Handy–Bessis bounds for the potential 0.5/r + r − 5r² inside a hard wall at r = 3 (three dimensions, ℓ = 2)

A particle in three dimensions has H = ½p² + V(r) inside a hard wall at r = 3, with V = 0.5/r + r − 5r² and ħ = m = 1. Its angular momentum is ℓ = 2. Bound the lowest level of this sector, E₀.

Bounds, including derived ones, are rounded outwards (lower ones down, upper ones up). Widths and widening factors come from the printed numbers.

The reduced radial function u obeys −0.5u″ + Uu = Eu, with U = 3r⁻² + 0.5r⁻¹ + r − 5r², and vanishes at the origin like r³. The lowest state has no node, so μₜ = ∫rᵗ Gu dr, with G = r³, are the moments of a positive measure. For a test function Gh, (H − E)Gh = GR with
  R = −0.5h″ − 3r⁻¹h′ + (−5r² + r + 0.5r⁻¹ − E)h.
At E = E₀, ∫GRu dr = −σh(3), where σ = 0.5r³ |u′| at r = 3. Taking h = rᵗ gives
  −5μₜ₊₂ + μₜ₊₁ − Eμₜ + 0.5μₜ₋₁ − 0.5t(t + 5)μₜ₋₂ + σ·3ᵗ = 0
With μ₀ = 1, in terms of E, μ₁, μ₋₁ and μ₂,
  σ = E − μ₁ − 0.5μ₋₁ + 5μ₂
  μ₃ = 0.1 + 0.6E − 0.6μ₁ − 0.2Eμ₁ − 0.9μ₋₁ + 3.2μ₂
  μ₄ = −1.38 + 1.92E − 1.82μ₁ − 0.04Eμ₁ − 1.08μ₋₁ + 9.64μ₂ − 0.2Eμ₂
  μ₅ = −0.276 + 5.764E − 0.12E² − 8.164μ₁ + 0.112Eμ₁ + 0.04E²μ₁ − 2.916μ₋₁ + 0.18Eμ₋₁ + 29.028μ₂ − 0.68Eμ₂

Their Hankel matrix must be positive, also when weighted by 3r⁻¹ − 1. For instance,
  μ₁μ₃ − μ₂² = 0.1μ₁ + 0.6Eμ₁ − 0.6μ₁² − 0.2Eμ₁² + 3.2μ₁μ₂ − 0.9μ₁μ₋₁ − μ₂² ≥ 0
Where that fails, some h has R > 0 and is not negative at a wall, which the integral above forbids at E₀. At E = −27,
  h = −r⁴ + 30r² − 86.5r + 70.54
  h′ = −4r³ + 60r − 86.5
  h″ = −12r² + 60
  R = 5r⁶ − r⁵ − 177r⁴ + 462r³ + 388.8r² − 2249.96r + 1651.33 + 294.77r⁻¹
R is positive for 0 < r < 3, with minimum 0.22 at r ≈ 2.65. As h > 0 too, the local energy E + R/h exceeds E, and E₀ > −27 (Barta).
At E = −25.04,
  h = −r⁸ + 14r⁷ − 67r⁶ + 57r⁵ + 652.6r⁴ − 2831.5r³ + 5233.5r² − 4781.8r + 1768.801
  h′ = −8r⁷ + 98r⁶ − 402r⁵ + 285r⁴ + 2610.4r³ − 8494.5r² + 10467r − 4781.8
  h″ = −56r⁶ + 588r⁵ − 2010r⁴ + 1140r³ + 7831.2r² − 16989r + 10467
  R = 5r¹⁰ − 71r⁹ + 323.96r⁸ − 1.94r⁷ − 4824.68r⁶ + 15615.88r⁵ − 10418.396r⁴ − 42856.96r³ + 104258.485r² − 81372.721r + 5265.37704 + 15229.8005r⁻¹
R is positive for 0 < r < 3, with minimum 0.0053 at r ≈ 2.69. Also h > 0, so E₀ > −25.04.
At E = −24.6,
  h = −r⁶ + 10r⁵ − 33.5r⁴ + 25.53r³ + 91.04r² − 207.6r + 126.6301
  h′ = −6r⁵ + 50r⁴ − 134r³ + 76.59r² + 182.08r − 207.6
  h″ = −30r⁴ + 200r³ − 402r² + 153.18r + 182.08
  R = 5r⁸ − 51r⁷ + 152.9r⁶ + 84.35r⁵ − 1215.77r⁴ + 1490.328r³ + 2014.5985r² − 5241.1699r + 2374.02046 + 686.11505r⁻¹
R is positive for 0 < r < 3, with minimum 0.0020 at r ≈ 2.84. Here h(3) = 0.0001, and h changes sign at r ≈ 1.86 and just inside the wall. Kept only where h < 0, so that hR < 0, the test function is a trial state of energy below E, so E₀ < −24.6.
At E = −24.8,
  h = r⁸ − 18.6r⁷ + 149.4r⁶ − 677.7r⁵ + 1901.6r⁴ − 3384.77r³ + 3737.21r² − 2343.208r + 639.62404
  h′ = 8r⁷ − 130.2r⁶ + 896.4r⁵ − 3388.5r⁴ + 7606.4r³ − 10154.31r² + 7474.42r − 2343.208
  h″ = 56r⁶ − 781.2r⁵ + 4482r⁴ − 13554r³ + 22819.2r² − 20308.62r + 7474.42
  R = −5r¹⁰ + 94r⁹ − 740.8r⁸ + 3077.12r⁷ − 6541.88r⁶ + 2874.39r⁵ + 19819.81r⁴ − 50595.746r³ + 51220.2948r² − 14986.08936r − 11469.397808 + 7349.43602r⁻¹
R is positive for 0 < r < 3, with minimum 4.8×10⁻⁴ at r ≈ 2.85. Here h(3) = 0.00004, and h changes sign at r ≈ 1.69 and just inside the wall, so E₀ < −24.8.
The table has the best bounds found as more moments are used, each with an exactly checked h. Diagonalization guides the search for E. The interval's width is relative to the first excitation energy in this sector, E₁ − E₀ ≈ 11.0.

moments up to | matrix size | E₀ | width | seconds
r² | 2 | ≥ −42.0 | — | 0.02
r⁴ | 3 | ≥ −30.1 | — | 0.02
r⁶ | 4 | [−26.2, −17.1] | 0.83 | 0.03
r⁸ | 5 | [−25.16, −24.64] | 0.047 | 0.03
r¹⁰ | 6 | [−24.99, −24.817] | 0.016 | 0.04
r¹² | 7 | [−24.871, −24.853] | 0.0016 | 0.06
r¹⁴ | 8 | [−24.8647, −24.8617] | 2.7×10⁻⁴ | 0.09
r¹⁶ | 9 | [−24.86397, −24.86362] | 3.2×10⁻⁵ | 0.08
r²⁰ | 11 | [−24.8637598, −24.8637551] | 4.3×10⁻⁷ | 0.2
r²⁴ | 13 | [−24.8637580, −24.8637578] | 1.8×10⁻⁸ | 0.2

With moments up to r⁸: leaving out the matrix weighted by 3r⁻¹ − 1 widens the interval to [−27.1, −21.8], by a factor of 10.

E₀ is concave in the coefficient of r² in V, with slope ⟨r²⟩. The same method gives E₀ ≥ −26.867975 at −5.3 and E₀ ≥ −22.873471 at −4.7. The chords to E₀ ≤ −24.8637578 at −5 put ⟨r²⟩ in [6.634, 6.681], and diagonalization gives 6.658.

Let E* be the lowest level for ℓ = 3. With test functions r⁴ h, and now μₜ = ∫rᵗ r⁴ u dr and σ = 0.5r⁴ |u′| at r = 3,
  R = −0.5h″ − 4r⁻¹h′ + (−5r² + r + 0.5r⁻¹ − E)h
  −5μₜ₊₂ + μₜ₊₁ − Eμₜ + 0.5μₜ₋₁ − 0.5t(t + 7)μₜ₋₂ + σ·3ᵗ = 0
  σ = E − μ₁ − 0.5μ₋₁ + 5μ₂
  μ₃ = 0.1 + 0.6E − 0.6μ₁ − 0.2Eμ₁ − 1.1μ₋₁ + 3.2μ₂
  μ₄ = −1.78 + 1.92E − 1.82μ₁ − 0.04Eμ₁ − 1.12μ₋₁ + 9.64μ₂ − 0.2Eμ₂
At E = −24.9,
  h = r⁶ − 10r⁵ + 40r⁴ − 93r³ + 167.8r² − 228.38r + 146.941
  h′ = 6r⁵ − 50r⁴ + 160r³ − 279r² + 335.6r − 228.38
  h″ = 30r⁴ − 200r³ + 480r² − 558r + 335.6
  R = −5r⁸ + 51r⁷ − 185.1r⁶ + 256.5r⁵ + 20r⁴ − 686r³ + 2288.635r² − 4060.821r + 2034.4409 + 986.9905r⁻¹
R is positive for 0 < r < 3, with minimum 0.0071 at r ≈ 2.69. Also h > 0, so E* > −24.9.
At E = −24.1,
  h = −r⁶ + 5r⁵ + 24r⁴ − 235r³ + 674.3r² − 855.9r + 414.003
  h′ = −6r⁵ + 25r⁴ + 96r³ − 705r² + 1348.6r − 855.9
  h″ = −30r⁴ + 100r³ + 288r² − 1410r + 1348.6
  R = 5r⁸ − 26r⁷ − 139.1r⁶ + 1319r⁵ − 2986.6r⁴ − 847.7r³ + 12679.215r² − 16351.037r + 3480.8223 + 3630.6015r⁻¹
R is positive for 0 < r < 3, with minimum 0.034 at r ≈ 2.80. Here h(3) = 0.003, and h changes sign at r ≈ 1.80 and just inside the wall, so E* < −24.1.
Moments up to r²⁴ put E* in [−24.4026108, −24.4026107], and E* − E₀ in [0.4611470, 0.4611473].